Quantum Max Cut on a graph with 8 vertices and 15 edges, with weights

On 8 qubits, hᵢⱼ = (1 − SWAPᵢⱼ)/2 projects on a singlet. Bound the top eigenvalue λ of Σ w hᵢⱼ over the 15 edges:
w = 2 on 1–2, 1–4, 1–6
w = 1 on 2–3, 2–7, 2–8, 3–4, 3–8, 4–5, 4–8, 5–6, 5–8, 6–7, 6–8, 7–8

Bounds are rounded outwards (lower ones down, upper ones up). Percentages come from the printed bounds, and the share of λ that the matching achieves is rounded down.

Any state's score bounds λ from below. A maximum cut, {1,3,5,7,8} | {2,4,6}, misses 3–8, 5–8, 7–8, and scores 15/2 as a product state. Singlets on the matching 1–6, 2–3, 4–5, 7–8 leave 1/4 on the other edges, and score 5 + 13/4 = 8.25.

From above, a star of d edges has Σh ≤ (d+1)/2, so the positive parts of 2⟨h⟩ − 1 form a fractional matching. Its dual, yᵢ + yⱼ ≥ w with y = 1 on {1,2,4,6,8} (0 elsewhere), gives λ ≤ (18 + 5)/2 = 11.5.

Squares of Hermitian operators are nonnegative, and expand by h² = h and {hᵢⱼ, hᵢₖ} = (hᵢⱼ + hᵢₖ − hⱼₖ)/2. Images are under the 6 symmetries generated by (3 7)(4 6) and (2 4)(5 7).
  (2 − (h₁₂ + h₁₄ + h₁₆))² = 4 − 2(h₁₂ + h₁₄ + h₁₆) − 0.5(h₂₄ + h₂₆ + h₄₆), weight 146
  (8 − 3(h₁₂ + h₂₈) − 4(h₂₃ + h₂₇))² = 64 − 22.5(h₁₂ + h₂₈) − 28(h₂₃ + h₂₇) − 6(h₁₃ + h₁₇ + h₃₈ + h₇₈) − 4.5h₁₈ − 8h₃₇, weight 3, 3 images
  (8 − 4(h₂₃ + h₃₄) − 5h₃₈)² = 64 − 30(h₂₃ + h₃₄) − 35h₃₈ − 8h₂₄ − 10(h₂₈ + h₄₈), weight 2, 3 images
  (3 − 2(h₂₃ + h₂₈ + h₃₈))² = 9 − 6(h₂₃ + h₂₈ + h₃₈), weight 6, 6 images
The weighted sum is ≥ 0, with constant 146×4 + 3×3×64 + 3×2×64 + 6×6×9 = 1868. Dropping non-edges, each coefficient of −h should reach 180w:
  1–2, 1–4, 1–6: 146×2 + 3×22.5 = 359.5, short by 0.5 each
  2–3, 2–7, 3–4, 4–5, 5–6, 6–7: 3×28 + 2×30 + 6×6 = 180
  2–8, 4–8, 6–8: 3×22.5 + 2×2×10 + 2×6×6 = 179.5, short by 0.5 each
  3–8, 5–8, 7–8: 2×3×6 + 2×35 + 2×6×6 = 178, short by 2 each
Since h ≤ 1, λ ≤ (1868 + 9)/180 < 10.4278.

Diagonalization certifies 9.92444 ≤ λ ≤ 9.92445. Measured from the lower end, the stars are 16% off and these squares 5.1%. At level k of a hierarchy, a semidefinite program finds the best sum of squares of degree-k polynomials in Paulis or swaps:
  Pauli level 1 (9 moments): λ ≤ 14.0626, 42% off
  swap level 1 (53 moments): λ ≤ 9.9919, 0.68% off
  Pauli level 2 (53 moments): λ ≤ 9.9446, 0.20% off
  swap level 1 plus products of two edges (138 moments, 0.2 s): λ ≤ 9.92445, <0.001% off

Uncertified ⟨h⟩ at swap level 1 (in brackets, the top eigenstate), for one edge of each symmetry class: 0.66 (0.66) on 1–2, 0.64 (0.64) on 2–3, 0.11 (0.07) on 2–8, 0.63 (0.66) on 3–8. The relaxation puts 7.514 on the 21 pairs within {1…6,8}, where a total spin ≥ 1/2 allows (7 − 1)(7 + 3)/8 = 7.5. That constraint with its symmetry images gives 9.9846, closing 11% of the gap.

Total spin 4 scores 0. For each lower total spin S, the top eigenvalue, and its bound from swap level 1 with ⟨hS²⟩ = S(S+1)⟨h⟩ imposed:
  S = 3, irrep [7,1], dimension 8 − 1 = 7: x/2 ≈ 4.754, where x³ − 20x² + 125x − 240 = 0; bound 4.754
  S = 2, irrep [6,2], dimension 28 − 8 = 20: 7.812; bound 7.827
  S = 1, irrep [5,3], dimension 56 − 28 = 28: 9.403; bound 9.504
  S = 0, irrep [4,4], dimension 70 − 56 = 14: x/2 ≈ 9.924, where x⁴ − 52x³ + 970x² − 7668x + 21465 = 0; bound 9.979
Only S = 0 has a bound reaching λ.

By the printed squares alone, the matching achieves 8.25/10.4278 ≥ 79.1% of λ.